Is the CCSD density matrix that of any state? Carbonyl selenide (OCSe) with O–C–Se at 105°, (8e, 8o)

The model geometry is linear, with these bond lengths in Å: C–O 1.15; C–Se 1.71. From there the angle O–C–Se is set to 105°. H is the Coulomb Hamiltonian of 8 electrons in the 8 natural orbitals of a ¹A′ CASSCF/cc-pVDZ solution, with 20 inner orbitals (15 a′, 5 a″) kept full. This finite model is defined by its integrals in double precision, and its lower bounds say nothing about the continuum.

Orbitals (Cs labels; main atomic weights):
1 (a′): σ(C–O, C–Se); O 2p 43%, C 2s 33%
2 (a′): σ(C–O, C–Se); C 2p 40%, O 2p 29%
3 (a″): π(C–O); O 2p 77%, C 2p 20%
4 (a′): in-plane π(C–O); O 2p 54%, C 2p 29%
5 (a′): in-plane π*(C–O); C 2p 45%, O 2p 36%
6 (a″): π*(C–O, C–Se); C 2p 57%, O 2p 19%, non-valence 12%
7 (a′): σ*(C–O); C 2p 42%, O 2p 18%, O 2s 15%, non-valence 11%
8 (a′): σ*(C–Se); Se 4p 40%, C 2s 18%, non-valence 19%

The determinant Φ with occupations |22220000⟩ lies at −2512.3937 hartree. E is H's lowest singlet eigenvalue, in millihartree (mEh) from there, and −E will be called the correlation energy. Which positivity conditions do the CCSD moments break, and does that take the CCSD energy below E?

Energy bounds are rounded outwards (lower ones down, upper ones up), and the Hartree–Fock, MP2, CCSD and CCSD(T) energies towards E. The bounds' gaps, and the percentages that follow, come from the printed numbers.

⟨H⟩ is linear in the one- and two-electron density matrices (the moments), so its minimum under conditions that every state obeys is a lower bound, here certified in interval arithmetic. The minimizing moments are called the optimum. With annihilators a, occupations n = a†a and their total N, ⟨B†B⟩ ≥ 0 for any linear combination B of monomials aa (D), a†a† (Q) or a†a (G). For aaa (T1) or a†aa (T2), the three-electron terms cancel in ⟨B†B + BB†⟩ ≥ 0. The moments are spin-invariant, and obey the sum rules ⟨X(N − 8)⟩ = ⟨XS_z⟩ = 0 for X = 1 or a†a.

Full CI (924 ¹A′ functions) gives a state Ψ with the leading weights |22220000⟩ 0.918, |22202000⟩ 0.027, |22111100⟩ 0.015, |22020200⟩ 0.0076, |21211010⟩ 0.0059, |21120110⟩ 0.0034. Ψ proves E ≤ −157.654 and is numerically exact, so a lower bound's gap to that is its own slack. MP2, CCSD (iterated from the CISD amplitudes) and CCSD(T) are floating-point values for the same H, on the restricted Hartree–Fock solution that Φ relaxes to. Its HOMO–LUMO gap is 0.70 hartree. In mEh from Φ, it lies at −1.267, MP2 at −153.761, CCSD at −154.166 and CCSD(T) at −156.161.

The CCSD moments are symmetrized matrix elements between its left (Λ) and right states. They obey the sum rules and give its energy, but since the two states differ, squares need not be positive. Like the optima, they are uncertified. In this selection, n with no arrow counts both spins, and S is an orbital's spin.
rounded mean of | Ψ | CCSD | DQG+T1+T2 | DQG
n₁ | 1.985 | 1.986 | 1.985 | 1.980
n₂ | 1.973 | 1.975 | 1.972 | 1.969
n₃ | 1.958 | 1.962 | 1.956 | 1.950
n₄ | 1.915 | 1.920 | 1.914 | 1.899
n₅ | 0.093 | 0.086 | 0.094 | 0.110
n₆ | 0.043 | 0.039 | 0.045 | 0.049
n₇ | 0.022 | 0.021 | 0.022 | 0.025
n₈ | 0.012 | 0.012 | 0.012 | 0.018
a†₅↑a†₅↓a₄↓a₄↑ | −0.164 | −0.161 | −0.165 | −0.184
a†₆↑a†₆↓a₃↓a₃↑ | −0.091 | −0.087 | −0.092 | −0.095
a†₇↑a†₇↓a₂↓a₂↑ | −0.041 | −0.040 | −0.041 | −0.053
S₃·S₆ | −0.015 | −0.013 | −0.014 | −0.015
S₄·S₅ | −0.014 | −0.013 | −0.013 | −0.013

An eigenvalue is the least value of a condition's mean square over B with coefficients of norm 1. For the CCSD moments:
condition | eigenvalue | its operator B
D | −0.00021 | 0.69 a₆↓a₅↑ − 0.69 a₆↑a₅↓ − 0.12 a₈↓a₆↑ + 0.12 a₈↑a₆↓ + …
Q | −0.00026 | 0.80 a†₄↑a†₄↓ − 0.52 a†₃↑a†₃↓ + 0.16 a†₂↑a†₄↓ − 0.16 a†₂↓a†₄↑ + 0.12 a†₅↑a†₅↓ + …
G | −0.00023 | 0.55 a†₃↑a₆↑ − 0.55 a†₃↓a₆↓ − 0.42 a†₄↑a₅↑ + 0.42 a†₄↓a₅↓ + …
T1 | above −10⁻⁵ | –
T2 | −0.00044 | 0.42 n₅↓a₅↑ + 0.30 a†₃↑a₆↑a₄↑ + 0.29 n₆↑a₅↑ − 0.25 n₄↑a₅↑ + 0.23 n₆↓a₅↑ + …

CCSD violates D, for example on orbitals 1, 2 [σ(C–O, C–Se)], 3 [π(C–O)], 6 [π*(C–O, C–Se)] and 7 [σ*(C–O)]. Take B₁ = a₃↑a₁↑, B₂ = a₃↑a₂↑ and B₃ = a₇↑a₆↑.
rounded mean of | Ψ | CCSD
B₁†B₁ = n₁↑n₃↑ | 0.97192 | 0.97422
B₂†B₂ = n₂↑n₃↑ | 0.96658 | 0.96905
B₃†B₃ = n₆↑n₇↑ | 0.00132 | 0.00084
B₁†B₂ = n₃↑a†₁↑a₂↑ | 0.00033 | 0.00013
B₁†B₃ = a†₁↑a†₃↑a₇↑a₆↑ | 0.01524 | 0.01481
B₂†B₃ = a†₂↑a†₃↑a₇↑a₆↑ | 0.02618 | 0.02551
For B = B₁ + 2B₂ − 65B₃, the last column gives ⟨B†B⟩ = 0.97422 + 4×0.96905 + 4225×0.00084 + 4×0.00013 − 130×0.01481 − 260×0.02551 = −0.15796, against 1.62856 in Ψ.

CCSD violates Q, for example on orbitals 3 [π(C–O)], 4 [in-plane π(C–O)], 5 [in-plane π*(C–O)], 6 [π*(C–O, C–Se)] and 8 [σ*(C–Se)]. Take B₁ = a†₆↑a†₈↑, B₂ = a†₅↑a†₆↑ and B₃ = a†₃↑a†₄↑.
rounded mean of | Ψ | CCSD
B₁†B₁ = (1−n₆↑)(1−n₈↑) = 1 − n₆↑ − n₈↑ + n₆↑n₈↑ | 0.97266 | 0.97478
B₂†B₂ = (1−n₅↑)(1−n₆↑) = 1 − n₅↑ − n₆↑ + n₅↑n₆↑ | 0.93583 | 0.93959
B₃†B₃ = (1−n₃↑)(1−n₄↑) = 1 − n₃↑ − n₄↑ + n₃↑n₄↑ | 0.00335 | 0.00170
B₁†B₂ = (1 − n₆↑)a†₅↑a₈↑ | 0.00046 | 0.00016
B₁†B₃ = a₈↑a₆↑a†₃↑a†₄↑ = a†₃↑a†₄↑a₈↑a₆↑ | 0.00858 | 0.00886
B₂†B₃ = a₆↑a₅↑a†₃↑a†₄↑ = a†₃↑a†₄↑a₆↑a₅↑ | 0.04368 | 0.04016
For B = B₁ + 3B₂ − 67B₃, the last column gives ⟨B†B⟩ = 0.97478 + 9×0.93959 + 4489×0.00170 + 6×0.00016 − 134×0.00886 − 402×0.04016 = −0.26821, against 5.72696 in Ψ.

CCSD violates G, for example on orbitals 3 [π(C–O)], 4 [in-plane π(C–O)], 5 [in-plane π*(C–O)] and 6 [π*(C–O, C–Se)]. Take B₁ = a†₆↑a₃↓, B₂ = a†₄↑a₅↓ and B₃ = a†₃↑a₆↓.
rounded mean of | Ψ | CCSD
B₁†B₁ = n₃↓(1−n₆↑) = n₃↓ − n₃↓n₆↑ | 0.967226 | 0.970163
B₂†B₂ = (1−n₄↑)n₅↓ = n₅↓ − n₄↑n₅↓ | 0.030885 | 0.028610
B₃†B₃ = (1−n₃↑)n₆↓ = n₆↓ − n₃↑n₆↓ | 0.010038 | 0.008677
B₁†B₂ = a†₃↓a₆↑a†₄↑a₅↓ = −a†₃↓a†₄↑a₆↑a₅↓ | 0.026775 | 0.026950
B₁†B₃ = a†₃↓a₆↑a†₃↑a₆↓ = −a†₃↑a†₃↓a₆↓a₆↑ | 0.090586 | 0.087166
B₂†B₃ = a†₅↓a₄↑a†₃↑a₆↓ = −a†₃↑a†₅↓a₆↓a₄↑ | 0.007267 | 0.007344
For B = B₁ + 2B₂ − 12B₃, the last column gives ⟨B†B⟩ = 0.970163 + 4×0.028610 + 144×0.008677 + 4×0.026950 − 24×0.087166 − 48×0.007344 = −0.002605, against 0.120458 in Ψ.

The lower bounds L are:
conditions | L | gap over −E | seconds
DQ | −974.004 | 518% | 0.1
DQG | −172.914 | 9.7% | 0.2
DQG+T1 | −163.986 | 4.0% | 0.5
DQG+T1+T2 | −158.492 | 0.53% | 4.1
Each comes with an identity ⟨H⟩ − L = a sum of squares, which holds for any moments that obey the sum rules. Split by condition, the certificates found give, in mEh:
certificate | moments | D | Q | G | T1 | T2 | rounding | ⟨H⟩ − L
DQ | Ψ | 426.646 | 389.703 | – | – | – | 0.001 | 816.350
DQ | CCSD | 423.039 | 396.799 | – | – | – | 0.000 | 819.838
DQG | Ψ | 2.128 | 1.375 | 11.756 | – | – | 0.001 | 15.260
DQG | CCSD | 2.068 | 1.455 | 15.225 | – | – | 0.000 | 18.748
DQG+T1 | Ψ | 0.238 | 0.206 | 3.342 | 2.545 | – | 0.001 | 6.332
DQG+T1 | CCSD | 0.155 | 0.082 | 7.024 | 2.559 | – | 0.000 | 9.820
DQG+T1+T2 | Ψ | 0.001 | 0.008 | 0.310 | 0.000 | 0.517 | 0.002 | 0.838
DQG+T1+T2 | CCSD | 0.003 | 0.019 | 1.786 | 0.000 | 2.519 | −0.001 | 4.326

CCSD is at least 3.488 mEh above E (about 2.2% of −E), although no state has its moments. CCSD(T) is at least 1.493 mEh above E (about 0.95% of −E). MP2 is at least 3.893 mEh above E (about 2.5% of −E).